Blume–Capel model on the stacked honeycomb lattice, with J₁, J₂, J₃ and D

The infinite stacked honeycomb lattice consists of the integer points (x, y, z) with x − y not divisible by 3, with metric R² = x² + xy + y² + 2z². Each site has a spin S = 0 or ±1, and H = Σ J SᵢSⱼ + Σ D Sᵢ², counting each pair once, with couplings labelled by symmetry class.

class | R² | example | pairs per site
1 | 1 | (1,0,0) to (0,1,0) | 3/2
2 | 2 | (1,0,0) to (1,0,1) | 1
3 | 3 | (0,1,0) to (1,0,1), Δz = ±1 | 3

Bound the ground-state energy per site, E₀, for (J₁, J₂, J₃, D) = (−3, 2, −1, 1), (−20, 20, −6, 33) and (−2, −1, 2, 1).

With spatial averages Q = ⟨S²⟩ and C = ⟨SᵢSⱼ⟩, the energy per site is E = (3/2)J₁C₁ + J₂C₂ + 3J₃C₃ + DQ. An inequality that holds in every state of a small cluster can be averaged over all the cluster's symmetry images. That makes it a linear constraint on these moments in any configuration, periodic or not. Below, a, b, c, … are the values on a cluster's sites, in order, and brackets give the classes of their pairs. Each step adds a constraint that the last optimum violates, and minimizes E again. The steps were picked from a wider search, with the final certificate known.

For (−3, 2, −1, 1), E = Q − (9/2)C₁ + 2C₂ − 3C₃. Term by term, E ≥ −19/2 at the moments (Q, C₁, C₂, C₃) = (0, 1, −1, 1).
On the pair a (1,0,0), b (0,1,0) [in class 1], the integer N = b−a has ⟨N⟩ = 0 and ⟨N²⟩ = 2Q − 2C₁, so N(N−1) ≥ 0 gives L₁ = Q − C₁ ≥ 0. It was −1 at the last optimum; now linear programming gives E ≥ −17/2 at (1, 1, −1, 1).
On the right triangle a (1,0,0), b (0,1,0), c (1,0,1) [ab in class 1; ac in 2; bc in 3], (a−2b+c)(a−2b+c−1) ≥ 0 gives L₂ = 3Q − 2C₁ + C₂ − 2C₃ ≥ 0. It was −2; now E ≥ −11/2 at (1, 1, −1, 0).
On the sites of L₂, (2a−3b+c)(2a−3b+c−1) ≥ 0 gives L₃ = 7Q − 6C₁ + 2C₂ − 3C₃ ≥ 0. It was −1; now E ≥ −5 at (1, 2/3, −1, 1/3).
On the sites of L₂, −ab + ac − bc ≥ −1 in all 3³ states, so L₄ = 1 − C₁ + C₂ − C₃ ≥ 0. It was −1; now E ≥ −9/2 at (1, 1, 1, 1).
The certificate is E + 9/2 = L₁ + 2L₄ + (3/2)(1 − C₁) + (1 − C₃), in which no term is negative. From above, a search of periodic cells suggests S = +1 everywhere. Per cell SᵢSⱼ sums to 3 over 3, 2 over 2 and 6 over 6 pairs, which matches the optimum, so E₀ = −9/2.
Relative to the ordering energy (a uniformly random configuration’s energy minus this one’s), 2/3 + 9/2 = 31/6, the gap went 97%, 77%, 19%, 9.7%, 0, and dropping one constraint reopens it to 9.7% (L₄). Dropping just L₁ costs nothing. For general couplings the multipliers are D on L₁, J₂ on L₄, (−3J₁ − 2J₂ − 2D)/2 on (1 − C₁) and −J₂ − 3J₃ on (1 − C₃). Varying J₃ alone, the proof holds for J₃ ≤ −2/3. Above −2/3 the structure is beaten by S = −1 where z ≡ 0 mod 2; otherwise S = +1 (4-site cell), with moments (1, 1, −1, −1).

For (−20, 20, −6, 33), E = 33Q − 30C₁ + 20C₂ − 18C₃. With L₁ to L₄, E ≥ −31/3 at (1/3, 1/9, −1, −1/9).
On the rectangle a (1,0,0), b (0,1,0), c (1,0,1), d (0,1,1) [ab, cd in 1; ac, bd in 2; ad, bc in 3], N = b+d−a−c has ⟨N⟩ = 0 and ⟨N²⟩ = 4Q − 4C₁ + 4C₂ − 4C₃, so N(N−1) ≥ 0 gives L₅ = Q − C₁ + C₂ − C₃ ≥ 0. It was −2/3; now E ≥ −2 at (0, 0, −1, −1).
On (1,0,0), (1,0,1) [in class 2], a² + b² + 2ab ≥ 0 in all 3² states, so L₆ = Q + C₂ ≥ 0. It was −1; now E ≥ 0 at (0, 0, 0, 0).
The certificate is E = 12L₁ + 18L₅ + 2L₆ + Q. Take S = 0 everywhere. Per cell SᵢSⱼ sums to 0 over 3, 0 over 2 and 0 over 6 pairs, which matches the optimum, so E₀ = 0.
Relative to the ordering energy, 22, the gap went 47%, 9.1%, 0, and dropping one constraint reopens it to 19% (L₁), 30% (L₅) or 9.1% (L₆). As C₃ = L₁ − L₅ + L₆ − Q, any configuration within ε of E₀ has −ε ≤ C₃ ≤ (1/2)ε.

For (−2, −1, 2, 1), E = Q − 3C₁ − C₂ + 6C₃. With L₁ to L₆, E ≥ −9 at (1, 1, 1, −1).
On the sites of L₂, (3a−2b−c)(3a−2b−c−1) ≥ 0 gives L₇ = 7Q − 6C₁ − 3C₂ + 2C₃ ≥ 0. It was −4; now E ≥ −23/3 at (1, 1, −1/3, −1).
On the sites of L₂, −ab − ac + bc ≥ −1 in all 3³ states, so L₈ = 1 − C₁ − C₂ + C₃ ≥ 0. It was −2/3; now E ≥ −7 at (1, 1, −1, −1).
The certificate is E + 7 = L₁ + L₈ + (1 − C₁) + 5(1 + C₃). Take S = −1 where z ≡ 0 mod 2; otherwise S = +1 (4-site cell). Per cell SᵢSⱼ sums to 6 over 6, −4 over 4 and −12 over 12 pairs, which matches the optimum, so E₀ = −7.
Relative to the ordering energy, 2/3 + 7 = 23/3, the gap went 26%, 8.7%, 0, and dropping one constraint reopens it to 8.7% (L₈). Dropping just L₁ costs nothing. For general couplings the multipliers are D on L₁, −J₂ on L₈, (2J₂ − 3J₁ − 2D)/2 on (1 − C₁) and J₂ + 3J₃ on (1 + C₃). Varying D alone, the proof holds for 0 ≤ D ≤ 2.

The searches whose results were kept took 0.02 s, with candidate clusters and inequalities already listed.